Seven quantum particles joined as a network of 13 bonds: bounds from springs

Seven distinguishable particles of mass 1, except that number 7 has mass 10, move in the three-dimensional continuum at zero total momentum. They are bonded along 12, 13, 14, 15, 16, 25, 26, 34, 36, 37, 45, 47, 56, and H = Σpᵢ²/2mᵢ + Σ_bonds v(r), with ħ = 1. Bound the ground-state energy E for v = −1/r and v = r⁴.

Bounds are rounded outwards (lower ones down, upper ones up), and the constants in their formulas in the safe direction; error margins can move even an exact value by one in its last digit. Percentages come from the printed numbers.

If the kinetic energy is at least Σap², with each p conjugate to its bond, then E is at least the sum of the lowest levels e(a) of ap² + v. The naive split divides each particle's 1/2m equally among its bonds. Any springs kr²/2 on the bonds give a split that wastes nothing: if their ground state has ⟨r²⟩ = (3/2)D on a bond, then a = kD²/2 and p = Σₗ⟨rₗ·r⟩pₗ/⟨r²⟩ (optimized Hall–Post). In the tables D, a and e are rounded down in turn, and sums count each bond of a row. For k = 1 the normal modes' z = ω² solve (z − 4)(z − 6)(5z⁴ − 71z³ + 333z² − 553z + 176) = 0, and are 0.412, 2.97, 4, 4.72, 6, 6.09, so Σω = ΣD ≈ 11.46.
bonds | naive a | D | a
12 | 1/10 + 1/6 = 4/15 | 0.93304 | 0.43528
13, 14 | 1/10 + 1/8 = 9/40 | 0.88600 | 0.39249
15, 16 | 1/10 + 1/8 = 9/40 | 0.86315 | 0.37251
25, 26 | 1/6 + 1/8 = 7/24 | 0.95921 | 0.46004
34 | 1/8 + 1/8 = 1/4 | 0.90824 | 0.41244
36, 45 | 1/8 + 1/8 = 1/4 | 0.94118 | 0.44290
37, 47 | 1/8 + 1/40 = 3/20 | 0.70400 | 0.24780
56 | 1/8 + 1/8 = 1/4 | 0.90824 | 0.41244

For v = −1/r, scaling gives e(a) = −0.25/a. The best springs obey k ∝ 1/D^(3/2), solved by iteration (0.06 s) and rounded.
bond | naive e | e at k = 1 | tuned k | D | a | e
12 | −0.9375 | −0.5744 | 0.39 | 1.4608 | 0.4161 | −0.6009
13 (×2) | −1.1112 | −0.6370 | 0.52 | 1.2111 | 0.3813 | −0.6557
15 (×2) | −1.1112 | −0.6712 | 0.48 | 1.2762 | 0.3908 | −0.6398
25 (×2) | −0.8572 | −0.5435 | 0.37 | 1.5277 | 0.4317 | −0.5792
34 | −1.0000 | −0.6062 | 0.56 | 1.1501 | 0.3703 | −0.6752
36 (×2) | −1.0000 | −0.5645 | 0.45 | 1.3418 | 0.4050 | −0.6173
37 (×2) | −1.6667 | −1.0089 | 1 | 0.7845 | 0.3077 | −0.8125
56 | −1.0000 | −0.6062 | 0.43 | 1.3775 | 0.4079 | −0.6129
Summing over bonds gives E ≥ −14.4301 (naive), −8.6370 (k = 1) and −8.4980 (tuned k). Parabolas α + 0.377 kr²/2 that touch v lie above it, so envelope theory gives Σα + (3/2)Σω ≤ −11.3262 + 12.2975 × √0.377, and E ≤ −3.7754. A Gaussian with variances sD has ⟨H⟩ ≤ 3.0744/s − 9.4167/√s, so E ≤ −7.2106 at s = 0.426. Write it as exp(−ρ²/4s). Any function of this hyperradius ρ sees at most −0.68320∇² − 38.259/ρ in 18 dimensions, the operator that reproduces those terms, so E ≤ −7.4134.
Thus −8.4980 ≤ E ≤ −7.4134. Relative to the best upper bound, the three splits fall short by 95%, 17% and 15%, and the envelope misses by 49%. Tuning the springs closes 11% of the gap left at k = 1.

For v = r⁴, scaling gives e(a) ≥ 3.79967 a^(2/3). The best springs obey k ∝ D, solved by iteration (0.07 s) and rounded.
bond | naive e | e at k = 1 | tuned k | D | a | e
12 | 1.574 | 2.1823 | 0.98 | 0.94628 | 0.43876 | 2.1939
13 (×2) | 1.405 | 2.0368 | 0.94 | 0.91501 | 0.39350 | 2.0403
15 (×2) | 1.405 | 1.9671 | 0.92 | 0.88644 | 0.36145 | 1.9280
25 (×2) | 1.671 | 2.2643 | 1 | 0.96685 | 0.46739 | 2.2884
34 | 1.507 | 2.1053 | 0.97 | 0.94220 | 0.43055 | 2.1665
36 (×2) | 1.507 | 2.2077 | 0.99 | 0.96126 | 0.45739 | 2.2556
37 (×2) | 1.072 | 1.4990 | 0.79 | 0.76564 | 0.23155 | 1.4327
56 | 1.507 | 2.1053 | 0.96 | 0.92528 | 0.41094 | 2.1002
Summing over bonds gives E ≥ 18.708 (naive), 26.3427 (k = 1) and 26.3506 (tuned k). Parabolas α + 3.23 kr²/2 that touch v lie below it, so envelope theory gives Σα + (3/2)Σω ≥ −7.493 + 16.691 × √3.23, and E ≥ 22.504. A Gaussian with variances sD has ⟨H⟩ ≤ 4.1729/s + 161.64 s², so E ≤ 26.684 at s = 0.235. Functions of its hyperradius see at most −0.92732∇² + 0.44901 ρ⁴ in 18 dimensions, so E ≤ 26.596.
Thus 26.3506 ≤ E ≤ 26.596. Relative to the best upper bound, the three splits fall short by 30%, 0.95% and 0.92%, and the envelope misses by 15%. Tuning the springs closes 3% of the gap left at k = 1.